Moment hierarchy for the transverse-field Ising antiferromagnet on a six-coordinated hexagonal net, J = (1, 1), h = 0.6

Spins 1/2 with Pauli matrices X, Y, Z sit on an infinite six-coordinated hexagonal net. Its 3D cell has six sites (A1 to A6), and A4(−1,−1,0) is A4 shifted by (−1,−1,0) cells. Each cell's 18 bonds form two symmetry classes:
class 1, J₁ = 1: A1–A4(−1,−1,0), A1–A5, A2–A5(1,0,0), A2–A6, A3–A4, A3–A6(0,1,1) (making chains)
class 2, J₂ = 1: A1–A2, A1–A2(−1,−1,0), A1–A3, A1–A3(0,−1,0), A2–A3(0,0,−1), A2–A3(1,0,−1), A4–A5, A4–A5(1,0,0), A4–A6(0,0,1), A4–A6(1,1,1), A5–A6, A5–A6(0,1,0) (making separate nets)
H = Σ J ZᵢZⱼ − h Σ Xᵢ counts each bond once, with h = 0.6. Bound the ground-state energy per site, e.

Bounds and proved ranges are rounded outwards (lower ends down, upper ends up), and a tiny safety margin can shift even round values. Gaps and percentages come from the printed numbers.

Let z₁, z₂ be the means of ⟨ZZ⟩ over each class and x that of ⟨X⟩ over the sites. Then e = z₁ + 2z₂ − 0.6 x. Squares give a first bound. Products are symmetrized, so that anticommuting strings cancel, and a string outside H is bounded by ±1.
Call A1 site 0 and A5, A4(−1,−1,0), A2, A3, A3(0,−1,0), A2(−1,−1,0) sites 1 to 6, with T₁ = Z₀Z₁+Z₀Z₂, T₂ = Z₀Z₃+Z₀Z₄+Z₀Z₅+Z₀Z₆ and T₃ = X₀. For V = −5.1 − 0.8 T₁ − 0.8 T₂ + T₃,
  0 ≤ V² = 26.01 + 8.16 T₁ + 8.16 T₂ − 10.2 T₃ + 0.64 T₁² + 1.28 T₁T₂ − 1.6 T₁T₃ + 0.64 T₂² − 1.6 T₂T₃ + T₃².
On average T₁ = 2z₁, T₂ = 4z₂, T₃ = x, T₁² ≤ 4, T₁T₂ ≤ 8, T₁T₃ = 0, T₂² ≤ 16, T₂T₃ = 0 and T₃² = 1, so 16.32 z₁ + 32.64 z₂ − 10.2 x ≥ −50.05.
Multiplying by 1/17 gives e ≥ −2.94412 + R, with the remainder R = 0.04 z₁ + 0.08 z₂. Since z₁ ≥ −1 and z₂ ≥ −1, R ≥ −0.12. So e ≥ −3.0642.

Any state bounds e from above. These repeat a unit along the given cell vectors, perhaps with commuting or disjoint gates on top, so that interval arithmetic can evaluate them on the infinite lattice.
optimized unit | repeated by | e ≤
twelve unentangled spins | (1,0,0) (0,1,0) (0,0,2) | −2.0449
twelve spins with 36 commuting gates exp(−iθSᶻSᶻ), one a bond, in local axes | (1,0,0) (0,1,0) (0,0,2) | −2.0450
two 12-site clusters | (1,2,0) (1,0,0) (0,0,2) | −2.0450
two 12-site clusters joined by six 4-site gates | (1,2,0) (1,0,0) (0,0,2) | −2.0450

The matrix ⟨P†Q⟩ over any list of operators is positive semidefinite in every state. A ground state averaged over symmetries keeps its energy, so entries can be equated under translations and 12 point operations, and many vanish or coincide by spin symmetries and time reversal. Optimizing over the remaining entries, or moments, is a semidefinite program, whose dual certificate is verified in interval arithmetic. The list is centred on A1, with 1 included, and reach is the sum of an operator's sites' distances from the centre, in bonds. For example, with A1, A5, A2, A4(−1,−1,0) as sites 0 to 3, the matrix's real part includes
P \ Q | Z₀ | Z₁ | Z₂ | Z₃ | iY₀
Z₀ | 1 | z₁ | z₂ | z₁ | x
Z₁ | z₁ | 1 | ⟨Z₁Z₂⟩ | ⟨Z₁Z₃⟩ | 0
Z₂ | z₂ | ⟨Z₁Z₂⟩ | 1 | ⟨Z₂Z₃⟩ | 0
Z₃ | z₁ | ⟨Z₁Z₃⟩ | ⟨Z₂Z₃⟩ | 1 | 0
iY₀ | x | 0 | 0 | 0 | 1

rung | operators added (how many) | moments | e ≥ | relative gap to −2.0450 | uncertified z₁, z₂, x | seconds
1 | X, Y, Z to reach 1 (21); H's own bond strings to reach 1 (6) | 49 | −3.0350 | 48% | −0.99, −0.99, 0.12 | <0.1
2 | X, Y, Z to reach 2 (99); H's own bond strings to reach 4 (54) | 656 | −2.1063 | 3.0% | −0.22, −0.89, 0.19 | 0.3
3 | other Pauli strings on bonds to reach 1 (48) | 1230 | −2.0913 | 2.3% | −0.31, −0.84, 0.16 | 0.6
4 | X, Y, Z to reach 3 (297); H's own bond strings to reach 6 (204) | 4350 | −2.0894 | 2.2% | −0.31, −0.84, 0.16 | 20

Starting from rung 3's −2.0913, each group of operators is either dropped or extended by one shell, and the extensions' gains were used to choose rung 4:
operators | e ≥ if dropped | next reach (how many) | moments | e ≥ if extended
X, Y, Z | −3.0303 | 3 (297) | 2582 | −2.0908
H's own bond strings | −2.1072 | 5 (144) | 2305 | −2.0901
other Pauli strings on bonds | −2.1063 | not run | – | –
Dropping X, Y, Z costs most, 0.939 or 2028% of that rung's gap. Of the extensions that were run, that of H's own bond strings gains most, 0.0012 or 2.6% of that rung's gap.

Rung 4 raises the −3.0642 worked out above to −2.0894, with a separate certificate that isn't printed. So −2.0894 ≤ e ≤ −2.0450. Minimizing and maximizing a mean under rung 3 and e ≤ −2.0450 bounds it too.
symmetry-averaged mean | rung 4, uncertified | best trial state | proved range
z₁ | −0.311 | 0.000 | −0.855 to 0.001
z₂ | −0.842 | −0.977 | −0.985 to −0.543
x | 0.157 | 0.151 | 0.003 to 0.321
ZZ on A1–A4 (2 steps) | 0.037 | not run | −0.096 to 0.500
ZZ on A1–A6 (2 steps) | 0.350 | not run | −0.003 to 0.650
ZZ on A1–A1(1,0,0) (3 steps) | 0.629 | not run | −0.304 to 0.985
ZZ on A1–A6(−1,0,0) (3 steps) | 0.015 | not run | not run
ZZ on A1–A5(0,0,−1) (4 steps) | 0.300 | not run | not run

At other values of h, rung 3 and a state with commuting gates, its repeating unit and angles chosen afresh for each row, give these bounds, beside the rung's uncertified means:
h | e ≥ | e ≤ | relative gap | z₁ | z₂ | x | ZZ on A1–A4
0 | −2.0433 | −1.9999 | 2.2% | −0.33 | −0.86 | 0.00 | 0.04
0.2 | −2.0486 | −2.0050 | 2.2% | −0.33 | −0.86 | 0.05 | 0.04
0.4 | −2.0645 | −2.0200 | 2.2% | −0.32 | −0.85 | 0.11 | 0.04
0.8 | −2.1288 | −2.0803 | 2.3% | −0.29 | −0.83 | 0.22 | 0.02
1 | −2.1775 | −2.1259 | 2.4% | −0.27 | −0.82 | 0.27 | 0.01
1.4 | −2.3090 | −2.2485 | 2.7% | −0.22 | −0.77 | 0.39 | −0.01